How much charge puts OH⁸⁺'s 1sσ level at −625/18?

An electron in ℝ³ has H = −½Δ − λ(8/r_A + 1/r_B) in atomic units, with A and B fixed 0.6 apart. 1sσ is the lowest level with axial angular momentum 0. We enclose the coupling λ at which its energy is −625/18.

Bounds are rounded outwards (lower ones down, upper ones up), and the denominator ⟨P·WP⟩ is rounded down. Gaps come from the printed bounds.

Put ξ = (r_A+r_B)/0.6, η = (r_B−r_A)/0.6 and ψ = e^(−2.5ξ)P(ξ,η). Times 2r_Ar_B, the equation becomes LP = λWP, with W = 5.4ξ + 4.2η ≥ 1.2 and
LP = −(ξ²−1)(P_ξξ − 5P_ξ) − 2ξ(P_ξ − 2.5P) − (1−η²)(P_ηη − 6.25P) + 2ηP_η.
L is symmetric for the weight e^(−5ξ), under which ξ and η are independent, with ⟨ξ⟩ = 6/5, ⟨ξ²⟩ = 37/25, ⟨η²⟩ = 1/3, ⟨η⁴⟩ = 1/5, ⟨η⁶⟩ = 1/7, ⟨η⁸⟩ = 1/9, ⟨η¹⁰⟩ = 1/11 and ⟨η¹²⟩ = 1/13.

λ is the lowest eigenvalue of this problem, and Temple's bound needs a floor ρ under the second. The values of 1/λ are the eigenvalues of the attraction relative to −½Δ + 625/18. For one charge Z they are (3/25)Z times 1 (once), 1/2, 1/3, …, from hydrogen's levels at m = 0. By Weyl's inequality, the sum's second is at most A's second plus B's first. So 1/λ₂ ≤ (24/25)(1/2) + (3/25)(1), and ρ = 5/3 will do. Adding the two top ones already gives λ ≥ 25/27.

L acts as
L(1) = 6.25 + 5ξ − 6.25η²,
L(η) = 8.25η + 5ξη − 6.25η³,
L(η²) = −2 + 12.25η² + 5ξη² − 6.25η⁴,
L(η³) = −6η + 18.25η³ + 5ξη³ − 6.25η⁵,
L(η⁴) = −12η² + 26.25η⁴ + 5ξη⁴ − 6.25η⁶,
so P = 2 + 5η + 6η² + 5η³ + 2η⁴ has LP = 0.5 + 10ξ + 11.25η + 25ξη + 37η² + 30ξη² + 60η³ + 25ξη³ + 15η⁴ + 10ξη⁴ − 31.25η⁵ − 12.5η⁶ and WP = 10.8ξ + 8.4η + 27ξη + 21η² + 32.4ξη² + 25.2η³ + 27ξη³ + 21η⁴ + 10.8ξη⁴ + 8.4η⁵.
Then ⟨P·LP⟩/⟨P·WP⟩ ≈ 462.492/454.357, the mean, is between 1.0179 and 1.018, so λ ≤ 1.018. The residual f = LP − 1.02WP is
0.5 − 1.016ξ + 2.682η − 2.54ξη + 15.58η² − 3.048ξη² + 34.296η³ − 2.54ξη³ − 6.42η⁴ − 1.016ξη⁴ − 39.818η⁵ − 12.5η⁶.
Averaged over η, f² is about 27.63 − 27.88ξ + 12.02ξ², and its exact coefficients give ⟨f²⟩ ≤ 12.0. The variance is at most ⟨f²/W⟩/⟨P·WP⟩, and W ≥ 1.2 puts that under 12.0/(1.2×454.357) ≤ 0.0221. Temple's bound, mean − variance/(ρ − mean), is λ ≥ 1.0179 − 0.0221/(5/3 − 1.018) ≥ 0.983.

Goerisch's device recovers what W ≥ 1.2 wastes: for any polynomial w, ⟨f²/W⟩ ≤ 2⟨fw⟩ − ⟨Ww²⟩ + ⟨(f−Ww)²⟩/1.2. From 10.0 at w = 0, the best w of degrees (0,1) in ξ and η gives 9.95 (λ ≥ 0.9841), (1,2) gives 6.87 (λ ≥ 0.9945), (1,4) gives 1.98 (λ ≥ 1.0111), (2,6) gives 1.40 (λ ≥ 1.0131) and (4,8) gives 1.40 (λ ≥ 1.0131).

At w = 0, dropping any term but the 2 from 2 + 5η + 6η² + 5η³ + 2η⁴ leaves only λ ≤ 1.14 without 5η, only λ ≤ 1.15 without 6η², [0.30, 1.07] without 5η³ and [0.86, 1.03] without 2η⁴.

Lehmann's method maximizes Temple's bound over all P of given degrees in ξ and η, still with ρ = 5/3. The small w has the same degrees as P, and the large w, which the gap refers to, one more in ξ and two more in η. Each row raises whichever degree turns out to help more.
degrees | λ ≥ (small w) | λ ≥ (large w) | λ ≤ | gap/λ | time
(0,0) | none | none | 1.569 | – | 2 ms
(0,1) | none | 0.833 | 1.160 | 32% | 3 ms
(0,2) | 0.888 | 0.979 | 1.044 | 6.4% | 5 ms
(0,3) | 0.990 | 1.006 | 1.020 | 1.4% | 6 ms
(0,4) | 1.0105 | 1.0142 | 1.0163 | 0.21% | 9 ms
(0,5) | 1.01434 | 1.01566 | 1.01599 | 0.032% | 10 ms
(0,6) | 1.01473 | 1.01579 | 1.01597 | 0.018% | 20 ms
(1,6) | 1.015840 | 1.015875 | 1.015888 | 0.0013% | 50 ms
(1,7) | 1.0158594 | 1.0158828 | 1.0158873 | 0.00044% | 60 ms

By scaling, charges 8 and 1 at the distance 0.6λ have the energy (−625/18)/λ². By the virial theorem, distance times energy falls as they part, so OH⁸⁺ at 0.6 has 1sσ above (−625/18)/1.015882 ≥ −34.18.